A lower bound worked in full for HOO⁺, (4e, 3o)

The model geometry is Cs, with these bond lengths in Å: O1–O2 1.18; O2–H 1.03. Angle: H–O2–O1 112°. H is the Coulomb Hamiltonian of 4 electrons in the 3 natural orbitals of a ¹A′ CASSCF/cc-pVDZ solution, with 6 inner orbitals (6 a′) kept full.

Orbitals (Cs labels; main atomic weights):
1 (a′): mainly s; O1 2s 63%, O1 2p 16%
2 (a″): π(O1–O2); O2 2p 59%, O1 2p 40%
3 (a″): π*(O1–O2); O1 2p 59%, O2 2p 40%

With E_pq = Σ_σ a†_pσ a_qσ, and leaving out the constant energy of the nuclei and inner orbitals, H = Σ h_pq E_pq + ½ Σ (pq|rs)(E_pq E_rs − δ_qr E_ps). The integrals below, rounded to whole millihartrees (mEh), define this finite model, whose lower bounds say nothing about the continuum. Those not related to them by permutation symmetry are zero.
h₁₁ = −3193, h₂₂ = −2722, h₃₃ = −2490, h₂₃ = 132
(11|11) = 704, (22|22) = 626, (33|33) = 689, (11|22) = 541, (11|33) = 621, (22|33) = 637
(12|12) = 54, (13|13) = 95, (23|23) = 229
(11|23) = −118, (12|13) = −37, (22|23) = 46, (23|33) = −15

Enclose its lowest singlet energy E by a trial state and a certificate short enough to check.

Energy bounds are rounded outwards (lower ones down, upper ones up), and floors on eigenvalues are rounded down. Gaps come from the printed energies.

The determinant Φ with occupations |220⟩ has E₀ = 2h₁₁ + 2h₂₂ + (11|11) + (22|22) + 4(11|22) − 2(12|12) = −8444. These orthogonal functions have its spin:
E₃₂²Φ/2, with coupling to Φ (23|23) = 229, lies −2h₂₂ + 2h₃₃ − (22|22) + (33|33) − 4(11|22) + 4(11|33) + 2(12|12) − 2(13|13) = 765 above it
E₃₁²Φ/2, with coupling to Φ (13|13) = 95, lies −2h₁₁ + 2h₃₃ − (11|11) + (33|33) − 4(11|22) + 4(22|33) + 2(12|12) − 2(23|23) = 1425 above it
On Φ and these, H − E₀ has the lower triangle [0; 229, 765; 95, 54, 1425]. The coefficients 1, −0.27, −0.05 give E ≤ −8444 − 72.371/1.0754 ≤ −8511.29. Full CI, which is numerically exact, gives E ≤ −8511.321, so the correlation energy E₀ − E is 67.321 mEh.

On 4 electrons, H is a sum over pairs of K = (h + h′)/3 + v, where h and h′ act on the pair's two electrons and v is their repulsion. A singlet has on average 3 singlet and 3 triplet pairs. Each costs at least K's lowest eigenvalue for its spin (the D condition). The normalized pair 11 has 2×(−3193)/3 + 704 = −1424.7, and 12 has (−3193 − 2722)/3 + 541 ± 54. Here are K's blocks, as rounded lower triangles, each with a floor on its eigenvalues that was proved by exact elimination.
Singlet 11, 22, 23, 33: [−1424.7; 54.0, −1188.7; −52.3, 127.3, −871.3; 95.0, 229.0, 41.0, −971.0] ≥ −1452.8
Singlet 12, 13: [−1376.7; −111.0, −1178.3] ≥ −1426.4
Triplet 12, 13: [−1484.7; −37.0, −1368.3] ≥ −1495.5
Triplet 23: at least −1329.4
So E ≥ −3×1452.8 − 3×1495.5 = −8844.9, a gap of 496% of the correlation energy.

Holes give the Q condition. The full shell has the Fock elements F₁₁ = −3193 + 704 + 2×541 − 54 + 2×621 − 95 = −314, F₂₂ = −2722 + 626 + 2×541 − 54 + 2×637 − 229 = −23, F₃₃ = −2490 + 689 + 2×621 − 95 + 2×637 − 229 = 391 and F₂₃ = −36, and the energy tr(h + F) = −8351. Its 2 holes have −F for h and the same repulsion, and form one singlet pair.
Singlet 11, 22, 23, 33: [1332.00; 54.00, 672.00; −52.33, 115.97, 498.00; 95.00, 229.00, 29.70, −93.00] ≥ −160.33
Singlet 12, 13: [932.00; −119.00, 639.00] ≥ 596.75
So E ≥ −8351 − 160.33 = −8511.33, which is exact but for rounding, since any state of one pair is allowed.